Weighted clusters for the spin-1/2 ring-exchange model on a six-coordinated trigonal net, J = (0.5, 1), K = −0.2

Spins 1/2 sit on an infinite six-coordinated trigonal net. Its 3D cell has six sites (A1 to A6), and A4(−1,0,0) is A4 shifted by (−1,0,0) cells. Each cell's 18 bonds form two symmetry classes:
class 1, J₁ = 0.5: A1–A2, A1–A3, A2–A4(−1,0,0), A3–A6, A4–A5, A5–A6(1,0,0) (making hexagons)
class 2, J₂ = 1: A1–A2(1,0,0), A1–A2(0,0,1), A1–A3(0,−1,0), A1–A3(0,0,−1), A2–A4, A2–A4(−1,−1,0), A3–A6(1,0,0), A3–A6(0,−1,0), A4–A5(0,−1,0), A4–A5(0,0,−1), A5–A6, A5–A6(1,0,−1) (making separate nets)
H = Σ J Sᵢ·Sⱼ + K Σ R counts each bond once, with K = −0.2 and ħ = 1. Each cell has a term R on the rings A1–A2–A4–A2(1,0,0), A1–A2(0,0,1)–A1(0,0,1)–A3, A1–A3(0,−1,0)–A6(0,−1,0)–A3, A2–A4(−1,−1,0)–A5(−1,−1,0)–A4(−1,0,0), A3–A6–A5–A6(1,0,0) and A4–A5(0,0,−1)–A6(1,0,−1)–A5. It is the cyclic permutation of the four spins plus its inverse. Bound the ground-state energy per site, e.

Bounds are rounded outwards (lower ones down, upper ones up). Unless stated otherwise, gaps and percentages come from the printed numbers.

Let c₁, c₂ be the means of ⟨S·S⟩ over each class and r that of ⟨R⟩ over the rings. Then e = 0.5 c₁ + 2c₂ − 0.2 r. One bond has S·S = −3/4, 1/4 at total spin 0, 1, with levels −0.375, 0.125 in class 1; −0.75, 0.25 in class 2. R lies between −2 and 2. Term by term, e ≥ −0.375 − 2 × 0.75 − 0.4 = −2.2750.

Any state bounds e from above. These repeat a unit along the given cell vectors, perhaps with commuting or disjoint gates on top, so that interval arithmetic can evaluate them on the infinite lattice.
optimized unit | repeated by | e ≤
six unentangled spins | (1,0,0) (0,1,0) (0,0,1) | −0.625 + 10⁻⁶
one 12-site cluster | (1,1,0) (1,0,−1) (0,1,−1) | −0.7188
one 12-site cluster joined by three 4-site gates | (1,1,0) (1,0,−1) (0,1,−1) | −0.7555

For Anderson's cluster bound, spread one cell's total couplings, 3 for c₁, 12 for c₂ and −1.2 for r, over the matching terms in a cluster, to make an operator W. Averaged over its symmetry copies, ⟨W⟩ = 6e in the ground state, so e ≥ λ/6 for its lowest eigenvalue λ. The weights can be tuned, and other terms added with weights that cancel over equivalent places, since neither changes that average. These are five of 46 clusters tried with tuned weights, each the best trade-off of bound and simplicity in its size range, except IV, picked as a weaker contrast:
I, a class-2 bond with four of its ten neighbours: A1, A2(1,0,0), A4, A2, A3, A3(0,0,−1)
II, a class-2 bond with six of its ten neighbours: A1, A2(1,0,0), A4, A2, A3, A3(0,0,−1), A3(0,−1,0), A4(0,−1,0)
III, A1 with its six neighbours and four further sites: A1, A2, A3, A2(1,0,0), A3(0,−1,0), A2(0,0,1), A3(0,0,−1), A4, A6(0,−1,0), A1(0,0,1), A1(0,0,−1)
IV, a class-2 hexagon with six of its 24 neighbours: A1, A2(1,0,0), A4(0,−1,0), A5(0,−1,−1), A6(0,−1,−1), A3(0,0,−1), A2, A4, A1(0,0,−1), A5(0,−1,0), A3(0,−1,−1), A6(1,−1,−1)
V, A1 with its six neighbours and six further sites: A1, A2, A3, A2(1,0,0), A3(0,−1,0), A2(0,0,1), A3(0,0,−1), A4, A6(0,−1,0), A1(0,0,1), A1(0,0,−1), A1(−1,0,0), A1(0,1,0)

The table has certified lower bounds on e, with the number of free weights in brackets. The gap is from a row's best bound to the best trial state's energy, relative to 0.7055, that state's depth below the infinite-temperature energy −0.05.
cluster | sites | bonds by class | equal weights | tuned weights | added pair terms | added four-site terms | gap | seconds
I | 6 | 3+3 | −1.4396 | −1.2119 (4) | −1.2119 (5) | none free | 65% | 0.1
II | 8 | 3+5 | −1.2245 | −1.0513 (6) | −1.0294 (12) | −1.0279 (21) | 39% | 0.3
III | 11 | 6+8 | −1.0972 | −0.9025 (6) | −0.8919 (10) | −0.8918 (28) | 19% | 0.8
IV | 12 | 6+12 | −1.1622 | none free | none free | none free | 58% | 0.1
V | 13 | 6+10 | −1.0398 | −0.9015 (7) | −0.8893 (18) | not run | 19% | 3
On V, tuned weights close 49% of the gap from −1.0398 and added pair terms 4.3%. The 11 sites of III beat the 12 of IV by 0.2704.

Number the sites of III from 1 to 11. Each row's terms share its weight evenly.
for | terms | equal weight | mean in a ground state of that W | tuned weight
c₁ | 1–2, 1–3 | 1 | −0.220 | 3.72
c₁ | 4–8, 5–9 | 1 | −0.450 | −0.36
c₁ | 6–10, 7–11 | 1 | −0.450 | −0.36
c₂ | 1–4, 1–5 | 3 | −0.324 | 6.02
c₂ | 1–6, 1–7 | 3 | −0.324 | 6.02
c₂ | 2–8, 3–9 | 3 | −0.460 | −0.02
c₂ | 2–11, 3–10 | 3 | −0.460 | −0.02
r | 1–2–8–4, 1–5–9–3 | −0.6 | 0.632 | −0.6
r | 1–6–10–3, 11–2–1–7 | −0.6 | 0.632 | −0.6
Equal weights let c₂ be −0.460 on 2–8 but −0.324 on the equivalent 1–6. Tuning gives these two terms the weights −0.010 and 3.0, and both means become −0.341 in a mixture of the tuned W's lowest states. For total Sᶻ = 1/2, 3/2, 5/2, 7/2, 9/2, W's lowest levels are −5.4167, −5.4167, −5.4167, −5.3521, −5.1830, and no other sector goes below the least of them. With these rounded weights, interval Cholesky factorization proves W ≥ −5.4167, so e ≥ −0.9028. The table's −0.9025 comes from a separate certificate, with the weights tuned to seven decimals.

That optimum still tells apart operators that the lattice makes equivalent. Added terms equalize the sets (a) and (b) in turn, each the best of up to four tried, using two of the four further free weights.
set | added terms | mean just before its turn | weight
(a) | S·S on 1–8, 1–9 | 0.187 | −1.2
(a) | S·S on 2–7, 3–6 | 0.236 | 1.2
(b) | S·S on 1–10, 1–11 | 0.189 | −1.2
(b) | S·S on 2–4, 3–5 | 0.240 | 1.2
The nine earlier weights are now 4.2, −0.6, −0.6, 6.4, 6.4, −0.4, −0.4, −0.6, −0.6. With this rounding, W ≥ −5.3516, so e ≥ −0.8920, a gain of 0.0108. With unrounded weights, the two steps bring 59% and 41% of the gain. The table's −0.8919 comes from a separate certificate, with all ten free weights tuned to seven decimals.

The best lower bound is the table's entry for V with added pair terms, whose certificate isn't printed. So −0.8893 ≤ e ≤ −0.7555, which is 0.1305 to 0.2643 below the unentangled state's −0.625. Diagonalizing 18 sites with periods (1,1,−1) (1,−1,0) (0,1,1) gives an uncertified −0.8476.
uncertified mean | optimum of cluster V | best trial state | difference × coefficient in e
c₁ | −0.2762 | −0.2465 | 0.0149
c₂ | −0.3397 | −0.2991 | 0.0812
r | 0.3588 | 0.1703 | 0.0377
The last column adds up to 0.1338, which is cluster V's gap.

Retuning cluster V, without added terms, at other values of K gives these bounds, beside its uncertified means:
K | e ≥ | c₁ | c₂ | r
−0.8 | −1.4279 | −0.23 | −0.17 | 1.22
−0.6 | −1.1987 | −0.25 | −0.22 | 1.05
−0.4 | −1.0172 | −0.27 | −0.29 | 0.74
0 | −0.8488 | −0.26 | −0.36 | 0.09
0.2 | −0.8734 | −0.24 | −0.34 | −0.36
0.6 | −1.2212 | −0.11 | −0.21 | −1.26
Used as a trial state at another K, the original ground state has energy e + (r)(K + 0.2), which can't be below that row's bound. Since e ≤ −0.7555, K = 0.2 gives r ≥ (−0.8734 + 0.7555)/0.4 ≥ −0.295 and K = −0.6 gives r ≤ (−1.1987 + 0.7555)/(−0.4) ≤ 1.108.